Three different atoms in a one-dimensional trap

Atoms A, B and C of masses 4, 6 and 3 move on a continuous line, each in a harmonic trap with ħ = ω = 1. Pairs repel by gδ(x − x′), with g(AB) = 3, g(AC) = 5 and g(BC) = 3. E is the third level of odd parity of the internal motion, without the centre of mass's ½.

Bounds are rounded outwards (lower ones down, upper ones up). Gaps come from the printed numbers.

In mass-scaled coordinates this is a plane oscillator, where a pair of reduced mass μ makes a δ line of strength γ = g√μ: 3√(12/5) = 4.6476 for AB, 5√(12/7) = 6.5465 for AC and 3√2 = 4.2426 for BC. Each ordering fills a wedge of angle φ, with cos²φ = (12/5) × (12/7)/4² = 9/35 (59.530°) for BAC, cos²φ = (12/5) × 2/6² = 2/15 (68.583°) for ABC and cos²φ = (12/7) × 2/3² = 8/21 (51.887°) for ACB. Free levels are 2, 2, 4, 4, 4, 4, 6, 6, …, and hard cores on all three pairs give 1 + 180°/51.887° in ACB, so 4 ≤ E ≤ 4.470.

Weinstein weakens each line by letting it act on only n Hermite modes. With G their free resolvent, each negative eigenvalue of 1/γ + G(ε) is a level lifted above ε. One mode for each line lifts this level by less than 0.01.

Rayleigh–Ritz with polynomials in each wedge's polar coordinates gives upper bounds. Gaps are relative to the shift from 4, about 0.177.
n | trial functions | lower | upper | gap | time
1 | hard cores | 4.00 | 4.47 | 266% | 0.095 s
2 | 18 | 4.17 | 4.34 | 96% | 80 ms
4 | 60 | 4.17645 | 4.17660 | 0.085% | 90 ms
8 | 126 | 4.1765510 | 4.1765610 | 0.0056% | 0.14 s
16 | 270 | 4.1765596 | 4.1765609 | 0.00073% | 0.28 s
32 | 432 | 4.17656062 | 4.17656081 | 0.00011% | 0.86 s
So 4.17656062 ≤ E ≤ 4.17656081. Eight modes give 4.171 without AB (whose trial ⟨V⟩ is 0.002), 4.100 without AC (whose trial ⟨V⟩ is 0.043) and 4.000 without BC (whose trial ⟨V⟩ is 0.101).

The same methods enclose the other low levels of this symmetry.
level | free | bounds (lower at n = 8) | all cores hard
lowest | 2 | [3.240078, 3.240137] | 1 + 180°/68.583° ≈ 3.625 in ABC
second | 2 | [3.663522, 3.663604] | 1 + 180°/59.530° ≈ 4.024 in BAC
fourth | 4 | [5.16873, 5.16896] | 3 + 180°/68.583° ≈ 5.625 in ABC
fifth | 4 | [5.58710, 5.58749] | 3 + 180°/59.530° ≈ 6.024 in BAC
sixth | 4 | [5.781804, 5.781819] | 1 + 360°/68.583° ≈ 6.249 in ABC

Scaling all couplings:
g(AB), g(AC), g(BC) | lower at n = 16 | upper
0.3, 0.5, 0.3 | 4.0184168 | 4.0184169
1.5, 2.5, 1.5 | 4.0929962 | 4.0929966
6, 10, 6 | 4.2819662 | 4.2819681
30, 50, 30 | 4.4253132 | 4.4253145